Quenched free energy of a disordered hard-core gas on a ladder

No two neighbouring sites of an infinite two-leg ladder may both be occupied. A step adds a rung, with weight u for a particle on the first leg, v for one on the second, or w if it is empty. Steps are independently of type A with v = 2 or B with v = 1, equally likely, and u = 2 and w = 1 throughout. Bound γ = lim ⟨ln Z⟩/N = −βf per step.

Bounds are rounded outwards (lower ones down, upper ones up), and the gaps between them come from the printed numbers.

The state is the last rung, 00, 10 or 01. From the old state (row) to the new (column), the transfer matrices are A = [1 2 2; 1 0 2; 1 2 0] and B = [1 2 1; 1 0 1; 1 2 0].

By Jensen, averaging Z itself bounds γ from above: (1/2)A + (1/2)B = [2 4 3; 2 0 3; 2 4 0]/2 has the characteristic polynomial 2λ³ − 2λ² − 13λ − 6 and top eigenvalue 3.2691, so γ ≤ 1.1846. Multiplying each type's matrix by some c > 0 only adds ⟨ln c⟩ to γ, but can improve this annealed bound (Morita). Annealing shifts the types' frequencies to 0.547 and 0.453, and c = (5, 6) counters that. It gives [11 22 16; 11 0 16; 11 22 0]/2, with eigenvalue 17.8237, and subtracting (1/2) ln 5 + (1/2) ln 6 leaves γ ≤ 1.1800. Such weights on runs of 2, 3 and 4 steps give 1.179876, 1.1798668 and 1.1798645. From below, ln Z is convex in the entries' logarithms, so each entry may be replaced by its geometric mean: [1 2 1.4142; 1 0 1.4142; 1 2 0] has eigenvalue 3.2152, and γ ≥ 1.1678.

End the product of matrices with the column e = (2, 1, 1), which doesn't change γ. A step M after the k steps W multiplies Z by a weighted mean of the ratios of WMe's components to We's, whatever came earlier. So the mean logarithms of the least and greatest ratio bound γ.
k = 0: Ae = (6, 4, 4): 3 to 4; Be = (5, 3, 4): 5/2 to 4. So (1/2) ln 3 + (1/2) ln(5/2) ≤ γ ≤ ln 4, or 1.007 ≤ γ ≤ 1.387.
k = 1: AAe = (22, 14, 14): 7/2 to 11/3; ABe = (19, 13, 11): 11/4 to 13/4; BAe = (18, 10, 14): 10/3 to 18/5; BBe = (15, 9, 11): 11/4 to 3. So (1/4) ln(7/2) + (1/2) ln(11/4) + (1/4) ln(10/3) ≤ γ ≤ (1/4) ln(11/3) + (1/4) ln(13/4) + (1/4) ln(18/5) + (1/4) ln 3, or 1.119 ≤ γ ≤ 1.215.
k = 2: AAAe = (78, 50, 50): 39/11 to 25/7; AABe = (67, 41, 45): 41/14 to 45/14; ABAe = (66, 46, 38): 38/11 to 46/13; ABBe = (55, 37, 33): 37/13 to 3; BAAe = (64, 36, 50): 32/9 to 18/5; BABe = (56, 30, 45): 3 to 45/14; BBAe = (52, 32, 38): 38/11 to 32/9; BBBe = (44, 26, 33): 26/9 to 3. So 1.161 ≤ γ ≤ 1.203.
k = 3: AAAAe = (278, 178, 178): 89/25 to 139/39; AAABe = (239, 157, 149): 149/50 to 157/50; AABAe = (234, 142, 158): 142/41 to 158/45; AABBe = (195, 121, 129): 43/15 to 121/41; ABAAe = (236, 164, 136): 82/23 to 68/19; ABABe = (206, 146, 116): 58/19 to 73/23; ABBAe = (192, 128, 116): 128/37 to 116/33; ABBBe = (162, 110, 96): 32/11 to 110/37; BAAAe = (228, 128, 178): 32/9 to 57/16; BAABe = (194, 112, 149): 149/50 to 28/9; BABAe = (196, 104, 158): 52/15 to 158/45; BABBe = (162, 88, 129): 43/15 to 44/15; BBAAe = (186, 114, 136): 57/16 to 68/19; BBABe = (161, 101, 116): 58/19 to 101/32; BBBAe = (154, 90, 116): 45/13 to 116/33; BBBBe = (129, 77, 96): 32/11 to 77/26. So 1.169 ≤ γ ≤ 1.190.

Gaps are relative to the plain annealed bound's excess over the last row's midpoint, 0.0047.
k | sequences | γ ≥ | γ ≤ | gap | time
3 | 16 | 1.169 | 1.190 | 447% | <0.01 s
4 | 32 | 1.174 | 1.186 | 255% | <0.01 s
5 | 64 | 1.1770 | 1.1827 | 121% | <0.01 s
6 | 128 | 1.1783 | 1.1814 | 66% | <0.01 s
7 | 256 | 1.1791 | 1.1807 | 34% | <0.01 s
8 | 512 | 1.17946 | 1.18026 | 17% | <0.01 s
10 | 2,048 | 1.17975 | 1.17998 | 4.9% | 0.02 s
12 | 8,192 | 1.179833 | 1.179893 | 1.3% | 0.06 s
14 | 32,768 | 1.179855 | 1.179872 | 0.36% | 0.2 s
16 | 131,072 | 1.1798613 | 1.1798658 | 0.096% | 0.8 s
18 | 524,288 | 1.1798629 | 1.1798642 | 0.028% | 3 s

The periodic chain AB = [5 6 3; 3 6 1; 3 2 3] grows at 1.1974 per step, above γ. Long pure stretches, with eigenvalues (3 + √17)/2 and 2.9354, give 1.1735, below γ.